Bose–Hubbard model on the kagome lattice at filling 1

Each site of the infinite kagome lattice (corner-sharing triangles) holds any number of bosons, n = b†b. A site has 4 neighbours.
H = −Σ_⟨ij⟩ K_ij + Σ u_i, with K_ij = b_i†b_j + h.c. and u = 2n(n − 1).
Bound e, the lowest energy per site at mean density ⟨n⟩ = 1.

Bounds and percentage ranges are rounded outwards (lower ends down, upper ends up). Gaps and other percentages come from the printed numbers.

Anderson's bound writes H as a sum of overlapping cluster Hamiltonians h, each at least its lowest level. A chemical potential handles the density: replacing u by v = u + 0.4n shifts e by 0.4. Each h conserves N = Σ n, so small N can be diagonalized (levels at or near the minimum are rounded down, to certified floors). For the tail of large N, h is bounded by a sum of one-site floors, since ±K_ij ≤ n_i + n_j.
A bond has h = −K₁₂ + ¼(v₁ + v₂). On |1, 1⟩, |2, 0⟩ (symmetrized) it is [0.2, −2; −2, 1.2]. For N = 0…4 the lowest levels are 0, −0.9, −1.3616, −1.346, −0.847. For whole n the floor is 0.5n² − 1.4n ≥ n − 2.8 on each end, so h ≥ N − 5.6, which is at least −0.6 from N = 5 on. So e ≥ −0.4 + 2 × (−1.3616) ≥ −3.124.

For the star of bonds around a site, let h be 0.59u + 0.38n at the centre, plus the mean of 0.41u + 0.9n − 2K over its 4 neighbours. For N = 0…10 the lowest levels are 0, −0.7, −1.096, −1.334, −1.448, −1.4508, −1.345, −1.134, −0.818, −0.4, 0.121. For whole n the floor is 1.18n² − 2.8n ≥ 0.6n − 2.22 on the centre and 0.205n² − 0.48n ≥ 0.6n − 1.395 on each of 4 tips, so h ≥ 0.6N − 7.8, which is at least −1.2 from N = 11 on. The stars add up to H with u replaced by u + 1.28n, so e ≥ −1.28 − 1.4508 ≥ −2.731.

Trial states bound e from above. The best Gutzwiller product of one-site states that was found has probabilities P(0), P(1), … ≈ 0.262, 0.506, 0.202, 0.028, 0.002, <0.001, … with |⟨b⟩| = 0.96. From its unrounded amplitudes, on-site energy 1.181 and hopping −3.688 give e ≤ −2.507. Products of clusters of 2 sites, holding 1/4 of the bonds, give −2.519. Those of 3 sites, holding 1/2 of the bonds, give −2.537.

In the table, a cluster's bonds first have equal weights within a class, each with its share of its ends. Then each u, n and bond gets its own weight. The chemical potential is optimized for every entry. Sectors up to the listed N are certified one by one, on symmetric states, which hold the lowest level by Perron–Frobenius. A double star is a bond and every bond that touches it. A star's rim is the bonds among its tips. 'With all neighbours' adds every adjacent site, and all bonds among them. Gaps from the reweighted bounds to −2.537 are relative to T = 3.69, the size of the hopping energy in the cluster product.
clusters | sites | N ≤ | states in the largest sector | e ≥ (equal) | e ≥ (reweighted) | gap | seconds
bonds | 2 | 24 | 13 | −3.124 | −3.124 | 16% | 0.06
triangles | 3 | 8 | 10 | −2.896 | −2.896 | 9.7% | 0.03
stars | 5 | 13 | 194 | −2.736 | −2.731 | 5.3% | 0.2
stars with their rims | 5 | 13 | 386 | −2.754 | −2.731 | 5.3% | 0.6
double stars | 7 | 17 | 16597 | −2.690 | −2.679 | 3.8% | 4
bonds with all neighbours | 7 | 17 | 16597 | −2.709 | −2.679 | 3.8% | 4

Once averaged over the lattice's symmetries, a state has the same ⟨n⟩, ⟨u⟩ and ⟨K⟩ throughout each class, and reweighting exploits that. The optimum of the equally weighted double stars has these uncertified averages:
part | averages | its best share of the class's u or K
α: 2 sites of degree 4 | ⟨n⟩ = 1.00, ⟨u⟩ = 1.09 | 0.69
β: 1 site of degree 2 | ⟨n⟩ = 1.00, ⟨u⟩ = 1.04 | 0.11
γ: 4 sites of degree 1 | ⟨n⟩ = 1.00, ⟨u⟩ = 0.98 | 0.20
1 bond α–α | ⟨K⟩ = 1.84 | 0.27
2 bonds α–β | ⟨K⟩ = 1.87 | 0.24
4 bonds α–γ | ⟨K⟩ = 1.88 | 0.49
After reweighting, ⟨u⟩ = 1.06 on sites and ⟨K⟩ = 1.87 on bonds. Leaving the weights of n, of u or of the bonds unoptimized gives −2.679, −2.687 or −2.686. With all weights free, also making equivalent sites agree on every P(n) up to n = 4 adds nothing visible. At the reweighted optimum (−2.679) the 7-site cluster has N = 7, and P(n) ≈ 0.243, 0.535, 0.201, 0.020, 0.001, <0.001, … on a site of degree 4, against 0.258, 0.513, 0.202, 0.026, 0.001, <0.001, … in the cluster product. Thus −2.679 ≤ e ≤ −2.537, and the Gutzwiller bound is too high by 0.81% to 4.7% of T.

With the hopping scaled by s, using reweighted stars:
s | e ≥ | Gutzwiller e ≤ | its largest |⟨b⟩|
1/4 | −0.219 | −0.082 | 0.67
1/2 | −0.929 | −0.755 | 0.89
3/4 | −1.805 | −1.602 | 0.94
5/4 | −3.682 | −3.440 | 0.97
3/2 | −4.646 | −4.391 | 0.98
2 | −6.597 | −6.321 | 0.99
As e is concave in s, the true hopping energy at s = 1 is at least (−6.597 + 2.537)/1 = −4.06 and at most (−2.537 + 0.929)/0.5 = −3.216.